The one-dimensional exponential model of He₂

Four electrons on a continuous line repel by w(r) = exp(−r/3), in atomic units. Fixed nuclei of charges 2 and 2 at x = −1.5 and 1.5 attract each with v(x) = −2 exp(−|x + 1.5|/3) − 2 exp(−|x − 1.5|/3). E is the lowest singlet. Nuclear repulsion is not included.

Bounds, including those on v, orbital energies and Onsager's cost, are rounded outwards (lower ones down, upper ones up). Gaps and the percentage recovered come from the printed numbers.

Cutting the line at ±11 with Neumann conditions can only lower E, and v ≥ −0.116 outside. With one, two, three or four electrons out there, their repulsion dropped and the rest bounded as below, the energy is at least −5.209 − 0.116 = −5.325, −4.157 − 2 × 0.116 = −4.389, −2.385 − 3 × 0.116 = −2.733 or −4 × 0.116 = −0.464. So a lower bound for |x| < 11 holds on the whole line, up to −5.325.

At the nuclei, v(1.5) = −2 exp(−1) − 2 = −2.736. Inside the cuts, orbitals 1 to 6 have energies of at least −2.385, −2.048, −1.497, −1.103, −0.798, −0.537. Dropping w gives E ≥ −2 × 2.385 − 2 × 2.048 = −8.866.

Onsager: w is positive definite, so the four electrons with countercharges 1.6 and 1.6 at −1.5 and 1.5 have energy ≥ 0, self-terms included. In place of their repulsion, v becomes −0.4 exp(−|x + 1.5|/3) − 0.4 exp(−|x − 1.5|/3), at a cost of ½(4 + 1.6² + 1.6²)w(0) + 2.56w(3) ≤ 5.502. The new levels inside the cuts give E ≥ −2 × 0.427 − 2 × 0.249 − 5.502 = −6.854, recovering 65% of w's effect (about 3.09).

A preliminary trial state gives E ≤ −5.77. Bazley's inequality w ≥ P[P(w + c)⁻¹P]⁻¹P − c holds for any projection P and shift c > 0. If P keeps the orbital products with energy under the cutoff −5.77 + 6c, all others stay at or above −5.77, and a finite matrix gives the bound. Projected singly, the pairs in the orbitals (1,1,2,2), even or odd under exchange, would trade means for harmonic means:
pair | number | ⟨w⟩ | 1/⟨1/(w + 0.1)⟩ − 0.1
(1,1) even | 1 | 0.667 | 0.608
(1,2) odd | 3 | 0.591 − 0.138 ≈ 0.453 | 0.414
(1,2) even | 1 | 0.591 + 0.138 ≈ 0.729 | 0.684
(2,2) even | 1 | 0.570 | 0.468
First order is about −8.866 + 0.667 + 3 × 0.453 + 0.729 + 0.570 ≈ −5.541. The cutoff −5.17 keeps 176 singlets and gives −5.779. The best trial state's main configurations in the first eight orbitals have these uncertified weights.
orbitals | energy | in that matrix's lowest state | in the best trial state
(1,1,2,2) | −2 × 2.385 − 2 × 2.048 = −8.866 | 0.7354 | 0.7330
(1,1,2,4) | −2 × 2.385 − 2.048 − 1.103 = −7.921 | 0.1220 | 0.1238
(1,2,2,3) | −2.385 − 2 × 2.048 − 1.497 = −7.978 | 0.1179 | 0.1173
(1,1,3,3) | −2 × 2.385 − 2 × 1.497 = −7.764 | 0.0068 | 0.0071
(1,2,3,4) | −2.385 − 2.048 − 1.497 − 1.103 = −7.033 | 0.0055 | 0.0056
(1,2,2,5) | −2.385 − 2 × 2.048 − 0.798 = −7.279 | 0.0051 | 0.0053
(1,1,2,6) | −2 × 2.385 − 2.048 − 0.537 = −7.355 | 0.0019 | 0.0020
all others | – | 0.0054 | 0.0059

Rayleigh–Ritz with walls at ±11 gives upper bounds, and gaps are relative to w's effect, 3.09.
c | cutoff | Neumann states | lower | upper | gap | time
0.1 | −5.17 | 176 | −5.7786 | −5.7728 | 0.19% | 90 ms
0.3 | −3.97 | 544 | −5.7759 | −5.7732 | 0.087% | 0.22 s
0.5 | −2.77 | 1347 | −5.7750 | −5.7734 | 0.052% | 1.0 s
At the fixed cutoff −3.97, c = 0.015 gives −5.7774, c = 0.15 gives −5.7765, c = 0.3 gives −5.7759 and c = 0.33 gives only the omitted states' −3.97 − 6 × 0.33 = −5.95. Altogether −5.7750 ≤ E ≤ −5.7734.

Moving the two nuclei gives:
distance | nuclear repulsion | that plus E
2 | 4w(2) = 2.0537 | [−4.1331, −4.1302]
2.5 | 4w(2.5) = 1.7384 | [−4.2410, −4.2382]
3 | 4w(3) = 1.47152 | [−4.3035, −4.3018]
3.5 | 4w(3.5) = 1.2456 | [−4.3396, −4.3370]
4.5 | 4w(4.5) = 0.8925 | [−4.3687, −4.3648]
The total falls at each step outwards.